Ground-state bootstrap of an anharmonic well in a magnetic field

A spinless particle of unit mass and charge moves in ℝ³, with ħ = 1, in a uniform field B = 4 along z. H = ½(p − A)² + V, with A = ½B(−y, x, 0) and
  V = x² + 0.5x⁴ + 0.5y² + 0.25y⁴ + 0.5z² + z⁴ − 0.5xz − 0.5y²z².
Bound the ground energy E₀ on both sides.

Bounds, including those on V and trial energies, are rounded outwards (lower ones down, upper ones up). Widths, growth factors and percentages come from the printed numbers, and keep two significant digits.

Expanded,
  H = 0.5p_x² + 0.5p_y² + 0.5p_z² − 2xp_y + 2yp_x + 0.5x⁴ + 0.25y⁴ − 0.5y²z² + z⁴ + 3x² − 0.5xz + 2.5y² + 0.5z².
Means are averaged over the symmetries y → −y with complex conjugation; (x, y, z) → (−x, −y, −z). The equations of motion are
  i[H, x] = p_x + 2y
  i[H, y] = p_y − 2x
  i[H, z] = p_z
  i[H, p_x] = 2p_y − 2x³ − 6x + 0.5z
  i[H, p_y] = −2p_x − y³ + yz² − 5y
  i[H, p_z] = y²z − 4z³ + 0.5x − z
and stationarity gives
  O = xy: ⟨xp_y⟩ + ⟨yp_x⟩ − 2⟨x²⟩ + 2⟨y²⟩ = 0
  O = xp_x: ⟨p_x²⟩ + 2⟨xp_y⟩ + 2⟨yp_x⟩ − 2⟨x⁴⟩ − 6⟨x²⟩ + 0.5⟨xz⟩ = 0
  O = yp_y: ⟨p_y²⟩ − 2⟨xp_y⟩ − 2⟨yp_x⟩ − ⟨y⁴⟩ + ⟨y²z²⟩ − 5⟨y²⟩ = 0
  O = zp_z: ⟨p_z²⟩ + ⟨y²z²⟩ − 4⟨z⁴⟩ + 0.5⟨xz⟩ − ⟨z²⟩ = 0
  O = p_xp_y: −2⟨p_x²⟩ + 2⟨p_y²⟩ − 2⟨x³p_y⟩ − ⟨y³p_x⟩ + ⟨yz²p_x⟩ − 6⟨xp_y⟩ − 5⟨yp_x⟩ + 0.5⟨zp_y⟩ = 0
No operator lowers the ground energy, so ⟨O†[H, O]⟩ ≥ 0:
  O = x − iy: −⟨xp_y⟩ + ⟨yp_x⟩ + 2⟨x²⟩ + 2⟨y²⟩ + 1 ≥ 0
  O = p_x + ip_y: −2⟨p_x²⟩ − 2⟨p_y²⟩ + 2⟨x³p_y⟩ − ⟨y³p_x⟩ + ⟨yz²p_x⟩ + 6⟨xp_y⟩ − 5⟨yp_x⟩ − 0.5⟨zp_y⟩ + 3⟨x²⟩ + 1.5⟨y²⟩ − 0.5⟨z²⟩ + 5.5 ≥ 0
  O = p_x − ip_y: 2⟨p_x²⟩ + 2⟨p_y²⟩ − 2⟨x³p_y⟩ + ⟨y³p_x⟩ − ⟨yz²p_x⟩ − 6⟨xp_y⟩ + 5⟨yp_x⟩ + 0.5⟨zp_y⟩ + 3⟨x²⟩ + 1.5⟨y²⟩ − 0.5⟨z²⟩ + 5.5 ≥ 0
  O = p_x − ix: −⟨p_x²⟩ + 2⟨xp_y⟩ − 2⟨yp_x⟩ − 2⟨x⁴⟩ − 3⟨x²⟩ + 0.5⟨xz⟩ + 3.5 ≥ 0
  O = p_z − iz: −⟨p_z²⟩ + ⟨y²z²⟩ − 4⟨z⁴⟩ + 0.5⟨xz⟩ − 0.5⟨y²⟩ + 5⟨z²⟩ + 1 ≥ 0

The lowest Landau level and V ≥ −0.001, which a sum of squares proves, give E₀ ≥ 1.999. With mixed moments, H equals 2.95 + Σ v†Gv, where the positive pivots of G's Gaussian elimination show that it is a sum of squares:
  v = (z², y², x², 1), G = [1, −0.25, 0, −0.28; −0.25, 0.25, 0, 0.02; 0, 0, 0.5, −0.09; −0.28, 0.02, −0.09, 0.124], pivots ≈ 1.0, 0.19, 0.50, 0.016
    v†Gv = 0.5x⁴ + 0.25y⁴ − 0.5y²z² + z⁴ − 0.18x² + 0.04y² − 0.56z² + 0.124
  v = (ip_z, p_y, ip_x, z, iy, x), G = [0.5, −0.02, 0, 0.724, 0, −0.088; −0.02, 0.5, −0.425, 0, −1.1, −1; 0, −0.425, 0.5, −0.047, 1, 1.25; 0.724, 0, −0.047, 1.06, −0.075, −0.25; 0, −1.1, 1, −0.075, 2.46, 2.39; −0.088, −1, 1.25, −0.25, 2.39, 3.18], pivots ≈ 0.50, 0.50, 0.14, 0.0064, 0.0068, 0.013
    v†Gv = 0.5p_x² + 0.5p_y² + 0.5p_z² − 2xp_y + 2yp_x + 3.18x² − 0.5xz + 2.46y² + 1.06z² − 3.074
So E₀ ≥ 2.95.

By themselves, squares O†O with O above weight 2 add nothing, since their leading terms can't cancel. They count in the rows that impose both ⟨O†O⟩ ≥ 0 and ⟨O†[H, O]⟩ ≥ 0. The weights are 1 for x, y and z and 2 for each momentum. The table has the least and greatest ⟨H⟩ that the constraints allow, for all O up to a weight, from exactly checked semidefinite duals. The width between them is relative to E₀ − min V ≈ 3.20.

constraints | free moments | lower | upper | width | seconds
squares only | 21 | 2.97 | none | — | 0.02
both, weight 2 | 20 | 2.97 | 3.64 | 0.21 | 0.07
both, weight 3 | 56 | 3.1948 | 3.217 | 0.0069 | 0.3
both, weight 4 | 121 | 3.1962917 | 3.19654 | 7.8×10⁻⁵ | 4
both, weight 5 | 245 | 3.19629826 | 3.19629857 | 9.7×10⁻⁸ | 49

A trial state with 24 oscillator states a mode gives E₀ ≤ 3.19629829. With constraints left out at weight 3, each bound's distance from the opposite end of the best interval, [3.19629826, 3.19629829], grows by the factor in brackets:

restriction | lower | upper
momenta appear in no product | 3.1875 (×5.9) | 3.61 (×20)
no O above weight 2 mixes variables | 3.182 (×9.5) | 3.225 (×1.4)
⟨O†[H, O]⟩ ≥ 0 only to weight 2, stationarity kept | 2.97 (×150) | 3.64 (×21)
⟨O†O⟩ only to weight 2 | 2.97 (×150) | 3.63 (×21)

With ⟨H⟩ at most the trial state's energy, the constraints bound other means, beside uncertified values.

mean of | certified at weight 3 | an optimum with squares only
L = xp_y − yp_x | [0.0261, 0.0340] | 0.045
x² + y² | [0.4163, 0.4204] | 0.45
x² − y² | [−0.0772, −0.0720] | −0.098
(x² + y²)² | [0.3482, 0.3579] | 0.20

The trial states (x + iy)ᵐ exp(−(x² + y²)/4v − z²/1.04) have energies
  m = 0: 0.25/v + 26441/32500 + 5.37v + 2.25v² ≤ 3.228 at v = 0.2
  m = 1: 0.5/v − 38559/32500 + 10.74v + 6.75v² ≤ 3.730 at v = 0.19
At B = 0, weight 3 and a trial state put the ground energy in [2.2074, 2.2098], so the diamagnetic shift is in [0.98649, 0.98890]. Keeping the zero-field state adds B²⟨x² + y²⟩/8 ≈ 1.293, which is 31% above the shift's upper bound. In other fields, at weight 3:

B | E₀ | ⟨xp_y − yp_x⟩
2 | [2.498, 2.525] | [0.015, 0.030]
6 | [4.060, 4.079] | [0.031, 0.055]
8 | [4.990, 5.009] | [0.035, 0.061]